Dicke model of 10 + 20 qubits with a diamagnetic term

Qubits with Pauli matrices X, Y, Z form groups of N = 10 and 20, and Σₛ sums over group s. They couple to an untruncated mode through q = a + a† and yₛ = ΣₛXᵢ/√Nₛ. In units of a's quantum,
H = a†a + 0.125Σ₁Zᵢ + 0.75Σ₂Zᵢ + 0.1q² + 0.25qy₁ + 0.2qy₂.
Enclose the ground energy E over all spin sectors, and ⟨q²⟩.

Bounds and percentage ranges are rounded outwards (lower ends down, upper ends up), and product states' energies are rounded up. Gaps and percentage errors come from the printed numbers.

With |A|² = A†A, a†a = |a − a†|²/4 + q²/4 − 1/2, so the commuting coordinates x = (q, y₁, y₂) have the potential xᵀKx/4, with K = [1.4, 0.5, 0.4; 0.5, 0, 0; 0.4, 0, 0]. The qubits' splittings are Δ = 0.25, 1.5. If each group were an oscillator (Holstein–Primakoff), the squared frequencies would be the eigenvalues of diag(1, 0.25, 1.5)(K + diag(0, 0.25, 1.5)), so z³ − 3.7125z² + 3.075625z − 0.04125 = 0 and z ≈ 0.0136, 1.22, 2.48. The unrounded roots estimate E as (Σ√z − 2.75)/2 − 16.25 ≈ −16.22707. A product state with ⟨X⟩ = 0, 0, and each mode in its best Gaussian state, gives E ≤ −16.15839. Ritz's method on 5456 permutation-symmetric states about it gives E ≤ −16.22276, a gain of C ≈ 0.0644.

From below, subtract |A|²/4 for one operator A on each mode and each qubit, as if the ground state were a Gaussian in x.
For a: A = (a − a†) + 1.153q + 0.384y₁ + 0.153y₂. Its commutator leaves (1.153 − 1)/2 = 0.0765.
For a qubit of group 1: A = −icY + 0.524(X − y₁/√10) + (0.185q + 0.351y₁ − 0.017y₂)/√10. Its own X has the weight 0.524 + (0.351 − 0.524)/10 = 0.5067, so c = 0.25/0.5067 ≈ 0.49339 makes the commutator supply 0.125Z. In the sum over the group, Σ(X − y/√N)² = N − y² and its cross terms cancel, so the group costs 10(c² + 0.524²)/4 ≤ 1.29503.
For a qubit of group 2: A = −icY + 1.226(X − y₂/√20) + (0.187q − 0.043y₁ + 1.216y₂)/√20. Its own X has the weight 1.226 + (1.216 − 1.226)/20 = 1.2255, so c = 1.5/1.2255 ≈ 1.2239902, and the cost is 20(c² + 1.226²)/4 ≤ 15.00615.
Let W's rows be the linear forms in x that end each A. What is left of K is
K + diag(0, 0.524², 1.226²) − WᵀW = [0.001397, 0.000354, −0.000656; 0.000354, 0.00207, −0.000497; −0.000656, −0.000497, 0.000722].
That is positive semidefinite, with the nonzero pivots 0.0014, 0.0020, 3.6e-4, so E ≥ 0.0765 − 1.29503 − 15.00615 = −16.22468.

With more digits, and with parts of W left out:
restriction | lower bound | gap/C | time
no x in the mode's A (adiabatic) | −16.751 | 8.2 | 10 ms
W diagonal | −16.749 | 8.2 | 10 ms
no q in the qubits' A | −16.248 | 0.39 | 10 ms
no y in the mode's A | −16.431 | 3.2 | 10 ms
no restriction | −16.22330 | 0.0084 | 9 ms
The oscillator estimate is too low by 5.8% to 6.7% of C.

Re-optimized squares give H + 0.01q² ≥ −16.21261 and H − 0.01q² ≥ −16.23431. Subtracting E ≤ −16.22276 and dividing shows 1.015 ≤ ⟨q²⟩ ≤ 1.155 in the ground state, where a's vacuum has 1.

With one thing changed, and C taken afresh in each row:
change | product state's ⟨X⟩ | its energy | oscillator estimate | E | gap/C
mode–qubit couplings × 0.25 | 0, 0 | −16.1583920 | −16.1615241 | [−16.1615220, −16.1615209] | 3.5e-4
× 0.5 | 0, 0 | −16.1583920 | −16.1714701 | [−16.1714119, −16.1714071] | 3.7e-4
× 0.75 | 0, 0 | −16.158392 | −16.190471 | [−16.190010, −16.189962] | 0.0015
× 1.5 | 0.856, 0.154 | −16.441 | unstable | [−16.538, −16.502] | 0.59
× 2 | 0.968, 0.343 | −17.595 | unstable | [−17.682, −17.650] | 0.58
each N × 4 | 0, 0 | −64.90839 | −64.97707 | [−64.97595, −64.97567] | 0.0042
each N × 20 | 0, 0 | −324.908392 | −324.977074 | [−324.976834, −324.976763] | 0.0010